Temple's inequality for a sextic potential in four dimensions

(a) A particle in four dimensions has H = −∇² + V with V = r⁶/2 + r⁴/4 + r²/4 (ħ²/2m = 1). E₀ is its lowest energy. Enclose E₀ from the mean and variance of H in simple states, with a proved bound on the next level.
(b) As in (a), with V = r⁶/2 + 2r⁴ + r²/4.
(c) As in (a), with V = r⁶/2 + 9r⁴ + r²/4.

Bounds are rounded outwards (lower ones down, upper ones up), and energy variances are rounded up. Gaps and percentages come from the rounded numbers as printed.

(a) The ground state has no node, so work among radial states. Here ∇²ψ = ψ″ + 3ψ′/r, with weight r³.

Let E₁ be the next level in this sector. The harmonic potential V₀ = 4r² has levels eₙ = 2(4n + 4). Since
  V − V₀ + 17/5 = r⁶/2 + r⁴/4 − 15r²/4 + 17/5 = (r² − 3/2)²(r²/2 + 11/32) + (45/32)(r² − 41/30)² ≥ 0
min–max gives E₁ ≥ 16 − 17/5 = 63/5.

If E₁ ≥ ρ, then (H − E₀)(H − ρ) ≥ 0, so a state of mean energy η < ρ and variance σ² gives Temple's bounds η − σ²/(ρ − η) ≤ E₀ ≤ η. Take ρ = 63/5.

For ψ = φ = e^(−5r²/4), (H − 10)ψ = (r⁶/2 + r⁴/4 − 6r²)φ. Averaging over the normalized φ², ⟨rⁿ⁺²⟩/⟨rⁿ⟩ = (n + 4)/5, so ⟨r²⟩ = 4/5, ⟨r⁴⟩ = 24/25, ⟨r⁶⟩ = 192/125, ⟨r⁸⟩ = 384/125, ⟨r¹⁰⟩ = 4608/625 and ⟨r¹²⟩ = 64512/3125. Then
  (ψ, (H − 10)ψ) = ⟨r⁶/2 + r⁴/4 − 6r²⟩ = 96/125 + 6/25 − 24/5 = −474/125
  ‖(H − 10)ψ‖² = ⟨r¹²/4 + r¹⁰/4 − 95r⁸/16 − 3r⁶ + 36r⁴⟩ = 16128/3125 + 1152/625 − 456/25 − 576/125 + 864/25 = 58488/3125
so η = 10 − 474/125 = 776/125 and σ² = 58488/3125 − (474/125)² < 4.34. Thus E₀ ≥ 776/125 − 4.34/(63/5 − 776/125) > 5.529.

For ψ = (1 + r²)φ with φ = e^(−3r²/2), (H − 6)ψ = (r⁸/2 + 3r⁶/4 − 17r⁴/2 + 37r²/4 − 2)φ. Averaging over the normalized φ², ⟨rⁿ⁺²⟩/⟨rⁿ⟩ = (n + 4)/6, so ⟨r²⟩ = 2/3, ⟨r⁴⟩ = 2/3, ⟨r⁶⟩ = 8/9, ⟨r⁸⟩ = 40/27, ⟨r¹⁰⟩ = 80/27, ⟨r¹²⟩ = 560/81, ⟨r¹⁴⟩ = 4480/243 and ⟨r¹⁶⟩ = 4480/81. Then
  ‖ψ‖² = ⟨r⁴ + 2r² + 1⟩ = 2/3 + 4/3 + 1 = 3
  (ψ, (H − 6)ψ) = ⟨r¹⁰/2 + 5r⁸/4 − 31r⁶/4 + 3r⁴/4 + 29r²/4 − 2⟩ = 40/27 + 50/27 − 62/9 + 1/2 + 29/6 − 2 = −2/9
  ‖(H − 6)ψ‖² = ⟨r¹⁶/4 + 3r¹⁴/4 − 127r¹²/16 − 7r¹⁰/2 + 673r⁸/8 − 641r⁶/4 + 1913r⁴/16 − 37r² + 4⟩ = 1120/81 + 1120/81 − 4445/81 − 280/27 + 3365/27 − 1282/9 + 1913/24 − 74/3 + 4 = 785/216
so η = 6 + (−2/9)/3 = 160/27 and σ² = (785/216)/3 − (2/27)² = 7033/5832. Thus E₀ ≥ 160/27 − (7033/5832)/(63/5 − 160/27) > 5.745.

So 5.745 ≤ E₀ ≤ 5.926, a gap of 3.1% of the zero-point energy. Numerically (uncertified) E₀ ≈ 5.8978. On the same scale the lower bounds 5.529 and 5.745 miss it by 6.3% and 2.6%, and the upper bounds 6.208 and 5.926 by 5.3% and 0.48%. With the numerical E₁ ≈ 16.23 for ρ, the last state would give about 5.8089 (uncertified).

(b) The harmonic potential V₀ = 9r² has levels eₙ = 3(4n + 4). Since
  V − V₀ + 7 = r⁶/2 + 2r⁴ − 35r²/4 + 7 = (r² − 3/2)²(r²/2 + 3/2) + 2(r² − 43/32)² + 7/512 ≥ 0
min–max gives E₁ ≥ 24 − 7 = 17.

Take ρ = 17.

For ψ = φ = e^(−3r²/2), (H − 12)ψ = (r⁶/2 + 2r⁴ − 35r²/4)φ. Averaging over the normalized φ², ⟨rⁿ⁺²⟩/⟨rⁿ⟩ = (n + 4)/6, so ⟨r²⟩ = 2/3, ⟨r⁴⟩ = 2/3, ⟨r⁶⟩ = 8/9, ⟨r⁸⟩ = 40/27, ⟨r¹⁰⟩ = 80/27 and ⟨r¹²⟩ = 560/81. Then
  (ψ, (H − 12)ψ) = ⟨r⁶/2 + 2r⁴ − 35r²/4⟩ = 4/9 + 4/3 − 35/6 = −73/18
  ‖(H − 12)ψ‖² = ⟨r¹²/4 + 2r¹⁰ − 19r⁸/4 − 35r⁶ + 1225r⁴/16⟩ = 140/81 + 160/27 − 190/27 − 280/9 + 1225/24 = 13315/648
so η = 12 − 73/18 = 143/18 and σ² = 13315/648 − (73/18)² = 2657/648. Thus E₀ ≥ 143/18 − (2657/648)/(17 − 143/18) = 43961/5868 > 7.491.

For ψ = (1 + 4r²/3)φ with φ = e^(−2r²), (H − 8)ψ = (2r⁸/3 + 19r⁶/6 − 19r⁴ + 65r²/4 − 8/3)φ. Averaging over the normalized φ², ⟨rⁿ⁺²⟩/⟨rⁿ⟩ = (n + 4)/8, so ⟨r²⟩ = 1/2, ⟨r⁴⟩ = 3/8, ⟨r⁶⟩ = 3/8, ⟨r⁸⟩ = 15/32, ⟨r¹⁰⟩ = 45/64, ⟨r¹²⟩ = 315/256, ⟨r¹⁴⟩ = 315/128 and ⟨r¹⁶⟩ = 2835/512. Then
  ‖ψ‖² = ⟨16r⁴/9 + 8r²/3 + 1⟩ = 2/3 + 4/3 + 1 = 3
  (ψ, (H − 8)ψ) = ⟨8r¹⁰/9 + 44r⁸/9 − 133r⁶/6 + 8r⁴/3 + 457r²/36 − 8/3⟩ = 5/8 + 55/24 − 133/16 + 1 + 457/72 − 8/3 = −103/144
  ‖(H − 8)ψ‖² = ⟨4r¹⁶/9 + 38r¹⁴/9 − 551r¹²/36 − 296r¹⁰/3 + 16573r⁸/36 − 11419r⁶/18 + 17539r⁴/48 − 260r²/3 + 64/9⟩ = 315/128 + 665/64 − 19285/1024 − 555/8 + 82865/384 − 11419/48 + 17539/128 − 130/3 + 64/9 = 30811/9216
so η = 8 + (−103/144)/3 = 3353/432 and σ² = (30811/9216)/3 − (103/432)² < 1.06. Thus E₀ ≥ 3353/432 − 1.06/(17 − 3353/432) > 7.646.

So 7.646 ≤ E₀ ≤ 7.762, a gap of 1.5% of the zero-point energy. Numerically (uncertified) E₀ ≈ 7.7123. On the same scale the lower bounds 7.491 and 7.646 miss it by 2.9% and 0.86%, and the upper bounds 7.945 and 7.762 by 3.0% and 0.64%. With the numerical E₁ ≈ 20.29 for ρ, the last state would give about 7.6770 (uncertified).

(c) The harmonic potential V₀ = 16r² has levels eₙ = 4(4n + 4). Since
  V − V₀ + 53/8 = r⁶/2 + 9r⁴ − 63r²/4 + 53/8 = (r² − 1)²(r²/2 + 5/8) + (75/8)(r² − 4/5)² ≥ 0
min–max gives E₁ ≥ 32 − 53/8 = 203/8.

Take ρ = 203/8.

For ψ = φ = e^(−2r²), (H − 16)ψ = (r⁶/2 + 9r⁴ − 63r²/4)φ. Averaging over the normalized φ², ⟨rⁿ⁺²⟩/⟨rⁿ⟩ = (n + 4)/8, so ⟨r²⟩ = 1/2, ⟨r⁴⟩ = 3/8, ⟨r⁶⟩ = 3/8, ⟨r⁸⟩ = 15/32, ⟨r¹⁰⟩ = 45/64 and ⟨r¹²⟩ = 315/256. Then
  (ψ, (H − 16)ψ) = ⟨r⁶/2 + 9r⁴ − 63r²/4⟩ = 3/16 + 27/8 − 63/8 = −69/16
  ‖(H − 16)ψ‖² = ⟨r¹²/4 + 9r¹⁰ + 261r⁸/4 − 567r⁶/2 + 3969r⁴/16⟩ = 315/1024 + 405/64 + 3915/128 − 1701/16 + 11907/128 = 24507/1024
so η = 16 − 69/16 = 187/16 and σ² = 24507/1024 − (69/16)² = 5463/1024. Thus E₀ ≥ 187/16 − (5463/1024)/(203/8 − 187/16) = 52783/4672 > 11.29.

So 11.29 ≤ E₀ ≤ 11.69, a gap of 3.5% of the zero-point energy. Numerically (uncertified) E₀ ≈ 11.547. On the same scale the lower bound misses it by 2.2%, and the upper by 1.2%. With the numerical E₁ ≈ 29.67 for ρ, this state would give about 11.391 (uncertified).